When does the tail 1/r⁸ − 1/r¹⁰ outside a hard core first bind in four dimensions, ℓ = 0? Pointwise and averaged bounds

Take H = −∇² − g v(r) (ħ = 1, mass ½) in the continuum in four dimensions, with v(r) = 1/r⁸ − 1/r¹⁰ outside a hard core at r = 1, where the wavefunction vanishes. Bound states with ℓ = 0 appear at g = g₁, g₂, …. Write the radial function at zero energy as f/r², and bound g₁ by iterating from f₀ = 1 − 1/r². Compare the start 1 − 1/r⁴, and the case of ℓ = 1.

Bounds are rounded outwards (lower ones down, upper ones up), and Temple's parameter ρ is rounded down. Errors and gaps come from the printed numbers.

Let h = Gf be the bounded solution of −h″ + h′/r = v f with h(1) = 0. G has a positive kernel and eigenvalues 1/gⱼ, so g₁ lies between the extremes of f/Gf for any positive f (Collatz–Wielandt). Put fₙ₊₁ = Gfₙ.

v f₀ = 1/r⁸ − 2/r¹⁰ + 1/r¹²
f₁ = 1/240 − 1/(48r⁶) + 1/(40r⁸) − 1/(120r¹⁰)
f₀/f₁ has an interior minimum just above 174.5 at r ≈ 1.4, and has its maximum, from the slopes, 2/(1/120) = 240 at r = 1.
v f₁ = 1/(240r⁸) − 1/(240r¹⁰) − 1/(48r¹⁴) + 11/(240r¹⁶) − 1/(30r¹⁸) + 1/(120r²⁰)
f₂ = 11/483840 − 1/(11520r⁶) + 1/(19200r⁸) + 1/(8064r¹²) − 11/(53760r¹⁴) + 1/(8640r¹⁶) − 1/(43200r¹⁸)
f₁/f₂ has an interior minimum just above 180.32 at r ≈ 1.4, and has its maximum, from the slopes, (1/120)/(11/241920) = 2016/11 ≈ 183.27 at r = 1. Then f₃ is found in the same way, but not written out.

G is symmetric, so aᵢ₊ⱼ = ∫₁^∞ v fᵢ fⱼ dr/r depends only on i + j, and each aₖ/aₖ₊₁ is a Rayleigh quotient above g₁.
a₀ = 1/8 − 3/10 + 1/4 − 1/14 = 1/280 ≈ 0.003571429
a₁ = 1/1920 − 1/1200 + 1/2880 − 1/672 + 1/240 − 19/4320 + 1/480 − 1/2640 = 131/6652800 ≈ 0.00001969096, a₀/a₁ = 23760/131 ≈ 181.3740
a₂ = 1129/10378368000 ≈ 1.087840×10⁻⁷, a₁/a₂ = 204360/1129 ≈ 181.0097
a₃ ≈ 6.010839×10⁻¹⁰, a₂/a₃ ≈ 180.9797
a₄ ≈ 3.321326×10⁻¹², a₃/a₄ ≈ 180.9771

Temple's inequality needs a number ρ ≤ g₂. Here Tr G = ∫₁^∞ r v (1 − 1/r²) dr/2 = 1/120 ≈ 0.0083333, so g₁ ≤ a₁/a₂ ≤ 181.1 gives g₂ ≥ 1/(1/120 − 1/181.1) ≥ 355. With ρ = 355, g₁ ≥ (ρaₖ₊₁ − aₖ)/(ρaₖ₊₂ − aₖ₊₁) if the numerator is positive, and k = 0 gives about 0.00341886/0.0000189273. The row for fₙ gives the extremes of fₙ₋₁/fₙ, and then Temple's lower and Rayleigh's upper bound from the unrounded moments up to a₂ₙ, each pair with its relative gap.

iterate | least ratio | greatest | gap/g₁ | Temple | Rayleigh | gap/g₁
f₁ | 174.5 | 240 | 36% | 180.63 | 181.010 | 0.21%
f₂ | 180.32 | 183.3 | 1.6% | 180.9743 | 180.97707 | 0.0015%
f₃ | 180.916 | 181.16 | 0.13% | 180.976802 | 180.9768229 | 0.000012%

A validated node count gives 180.9768209 < g₁ < 180.9768210, and g₂ ≈ 863.1. Measured from the middle of that interval, the last step divided the least ratio's error by 11 and Rayleigh's by 130. Knowing g₂ ≥ 863 would raise Temple's bound at f₂ to 180.97638, and cut its error from 0.0014% to 0.00024%.

Starting instead from f₀ = 1 − 1/r⁴:
v f₀ = 1/r⁸ − 1/r¹⁰ − 1/r¹² + 1/r¹⁴
f₁ = 1/168 − 1/(48r⁶) + 1/(80r⁸) + 1/(120r¹⁰) − 1/(168r¹²)
f₀/f₁ has an interior minimum just above 164 at r ≈ 2.0, and has its maximum, from the slopes, 4/(11/840) = 3360/11 ≈ 305.45 at r = 1.
v f₁ = 1/(168r⁸) − 1/(168r¹⁰) − 1/(48r¹⁴) + 1/(30r¹⁶) − 1/(240r¹⁸) − 1/(70r²⁰) + 1/(168r²²)
f₂ = 899/26611200 − 1/(8064r⁶) + 1/(13440r⁸) + 1/(8064r¹²) − 1/(6720r¹⁴) + 1/(69120r¹⁶) + 1/(25200r¹⁸) − 1/(73920r²⁰)
f₁/f₂ has its minimum (1/168)/(899/26611200) = 158400/899 ≈ 176.20 at r = ∞, and has its maximum, from the slopes, (11/840)/(229/3326400) = 43560/229 ≈ 190.22 at r = 1.
a₀ = 1/8 − 1/10 − 1/6 + 1/7 + 1/16 − 1/18 = 41/5040 ≈ 0.008134921
a₁ = 2689/60540480 ≈ 0.00004441656, a₀/a₁ = 492492/2689 ≈ 183.1506
a₂ ≈ 2.448929×10⁻⁷, a₁/a₂ = 54855600/302449 ≈ 181.3714
So a₁/a₂ gives g₁ ≤ 181.38, an error of 0.22% instead of 0.018%, and f₁/f₂ lies between 176.1 and 190.3, a gap of 7.8% instead of 1.6%.

For ℓ = 1, the radial function is f/r³, −h″ + 3h′/r = v f with h(1) = 0, and aᵢ₊ⱼ = ∫₁^∞ v fᵢ fⱼ dr/r³. From f₀ = 1 − 1/r²:
v f₀ = 1/r⁸ − 2/r¹⁰ + 1/r¹²
f₁ = 1/336 − 1/(60r⁶) + 1/(48r⁸) − 1/(140r¹⁰)
f₀/f₁ has an interior minimum just above 252 at r ≈ 1.5, and has its maximum, from the slopes, 2/(1/210) = 420 at r = 1.
v f₁ = 1/(336r⁸) − 1/(336r¹⁰) − 1/(60r¹⁴) + 3/(80r¹⁶) − 47/(1680r¹⁸) + 1/(140r²⁰)
f₂ = 199/17740800 − 1/(20160r⁶) + 1/(32256r⁸) + 1/(11520r¹²) − 1/(6720r¹⁴) + 47/(537600r¹⁶) − 1/(55440r¹⁸)
f₁/f₂ has an interior minimum just above 263.1 at r ≈ 1.7, and has its maximum, from the slopes, (1/210)/(19/1108800) = 5280/19 ≈ 277.89 at r = 1.
a₀ = 1/10 − 1/4 + 3/14 − 1/16 = 1/560 ≈ 0.001785714
a₁ = 1/3360 − 1/2016 + 1/4704 − 1/960 + 13/4320 − 11/3360 + 59/36960 − 1/3360 = 31/4656960 ≈ 6.656703×10⁻⁶, a₀/a₁ = 8316/31 ≈ 268.2581
a₂ = 151/6054048000 ≈ 2.494199×10⁻⁸, a₁/a₂ = 40300/151 ≈ 266.8874
a₃ ≈ 9.353501×10⁻¹¹, a₂/a₃ ≈ 266.6594
a₄ ≈ 3.508265×10⁻¹³, a₃/a₄ ≈ 266.6133
Tr G = 1/160 = 0.00625 and g₁ ≤ a₁/a₂ ≤ 266.9 allow ρ = 399. Temple's quotient at f₂ is about (1.23785×10⁻⁸)/(4.64448×10⁻¹¹), so the moments give 266.520 ≤ g₁ ≤ 266.614, while f₁/f₂ lies between 263.1 and 278. These gaps are 0.035% and 5.6% of the node count's g₁ ≈ 266.6.